Grand potential of free fermions on a three-dimensional net with coordination 6 and 7 at T = 1

The infinite net has sites A, B and C in each cell (r₁,r₂,r₃). The bonds are A–B, A–B(0,1,0), A–B(0,1,−1), A–C, A–C(0,0,−1), A–C(0,1,−1), B–C, B–C(1,0,0), B–C(0,−1,0), B–C(0,0,−1) and their translates, where a bare letter means cell 0. Spinless fermions hop with the one-particle matrix h, whose elements are −1 on every bond, with site energies 2 measured from the chemical potential. With Boltzmann's constant 1, bound W = 1 − T ln 2 − Ω, where Ω is the grand potential per site.

Bounds are rounded outwards (lower ones down, upper ones up), and the gaps between them come from the printed numbers.

Over h's eigenvalues ε, Ω = ⟨ε⟩/2 − T⟨ln 2cosh(ε/2T)⟩. So W is the mean of g(x) = ln cosh((1/2)√x) over the spectrum of x = h². As a sum of T ln(1 + x/ν²) over Matsubara frequencies ν, g has derivatives of alternating sign. The largest absolute row sum of h is 9, so x ≤ 81.

Summing the squares in a row of hᵏ gives the diagonal of h²ᵏ.
At A, h²: 2² + 6×1² = 10; h⁴: 10² + 12×2² + 12×1² = 160; h⁶: 32² + 6×16² + 6×6² + 6×4² + 14×3² + 6×2² + 30×1² = 3052; h⁸: 160² + 6×50² + 6×48² + 6×34² + 8×12² + 12×8² + 12×6² + 12×5² + 24×4² + 2×3² + 30×2² + 30×1² = 64564.
At B and C, h²: 2² + 7×1² = 11; h⁴: 11² + 4² + 12×2² + 15×1² = 200; h⁶: 38² + 25² + 3×17² + 3×16² + 6×6² + 15×4² + 13×3² + 3×2² + 27×1² = 4316; h⁸: 200² + 112² + 3×56² + 6×55² + 3×48² + 6×35² + 3×34² + 6×20² + 7×12² + 12×8² + 12×6² + 18×5² + 21×4² + 3² + 33×2² + 27×1² = 103394.

For k = 0, 1, …, the moments mₖ = ⟨xᵏ⟩ begin 1, 32/3, 560/3, 11684/3, 271352/3, 6794192/3, 179901572/3, 4972349876/3. The means of (81 − x)xᵏ begin 211/3, 2032/3, 33676/3, 675052/3, 15185320/3, 370427980/3.

A Gauss, Radau or Lobatto rule replaces the spectrum by a few weighted nodes with the same moments up to order K, fixing none, one or both ends of x's range as nodes. The others are the roots of a polynomial that is orthogonal under the weight which vanishes at those ends. The rule integrates a Hermite interpolant of g, whose remainder has one sign, so rules with a node at 0 give lower bounds and the others upper bounds.
K = 1: Lobatto gives (211/243) g(0) + (32/243) g(81), so W ≥ 0.501.
   Gauss gives g(32/3), so W ≤ 0.978.
K = 2: Radau gives (41/105) g(0) + (64/105) g(35/2), so W ≥ 0.861.
   Radau gives 0.9855 g(2032/211) + 0.01452 g(81) ≈ 0.8893 + 0.0553, so W ≤ 0.945.
K = 3: Lobatto gives 0.3637 g(0) + 0.6344 g(8419/508) + 0.001895 g(81) ≈ 0 + 0.862 + 0.007, so W ≥ 0.869.
   Gauss, from the roots of 164x² − 4283x + 15072, gives 0.63485 g(4.1919) + 0.36515 g(21.924) ≈ 0.28692 + 0.60513, so W ≤ 0.893.
K = 4: Radau, from the roots of 8x² − 284x + 2049, gives (171/683) g(0) + 0.546714 g((71 − √943)/4) + 0.202920 g((71 + √943)/4) ≈ 0 + 0.5110 + 0.3723, so W ≥ 0.8833.
   Radau, from the roots of 248051x² − 6167195x + 19802724, gives 0.60306 g(3.788) + 0.39666 g(21.074) + 0.00028070 g(81) ≈ 0.2494 + 0.6395 + 0.0011, so W ≤ 0.8900.
K = 5: Lobatto, from the roots of x² − 34.1852x + 234.335, gives 0.2398 g(0) + 0.53323 g(9.4885) + 0.226909 g(24.6967) + 3.987×10⁻⁵ g(81) ≈ 0 + 0.47561 + 0.40811 + 0.00015, so W ≥ 0.8838.
   Gauss, from the roots of 80541x³ − 3559670x² + 38921792x − 64374396, gives 0.4253 g(2.005) + 0.45696 g(14.286) + 0.11775 g(27.906) ≈ 0.0987 + 0.5572 + 0.2300, so W ≤ 0.8859.

Gaps are relative to the last row's midpoint, W ≈ 0.885, and some odd K are skipped.
K | W ≥ | W ≤ | gap/W
6 | 0.88504 | 0.88568 | 0.072%
7 | 0.88509 | 0.88530 | 0.024%
8 | 0.885212 | 0.885280 | 0.0077%
10 | 0.8852298 | 0.8852373 | 0.00085%
12 | 0.88523186 | 0.88523268 | 9.3×10⁻⁵%
These rules and 14 exact moments took 0.3 s. The high-temperature series begins 4/3 − 35/36 + 2921/2160 − 576623/241920 ≈ −0.6701, with growing terms from the second on. Over a range of T, K = 8 gives:
T | W ≥ | W ≤
4 | 0.319333 | 0.319334
2 | 0.574897 | 0.574898
1 | 0.885212 | 0.885280
1/2 | 1.1330 | 1.1358
1/4 | 1.277 | 1.292

The derivatives of ½√x tanh(√x/2T) and of √x alternate too. At K = 12, the first gives the energy −0.3126440 ≤ ⟨H − μN⟩ ≤ −0.3126342 per site, hence for the entropy s = (⟨H − μN⟩ − Ω)/T, 0.265735 ≤ s ≤ 0.265746. The second gives −0.455 ≤ Ω ≤ −0.435 at T = 0.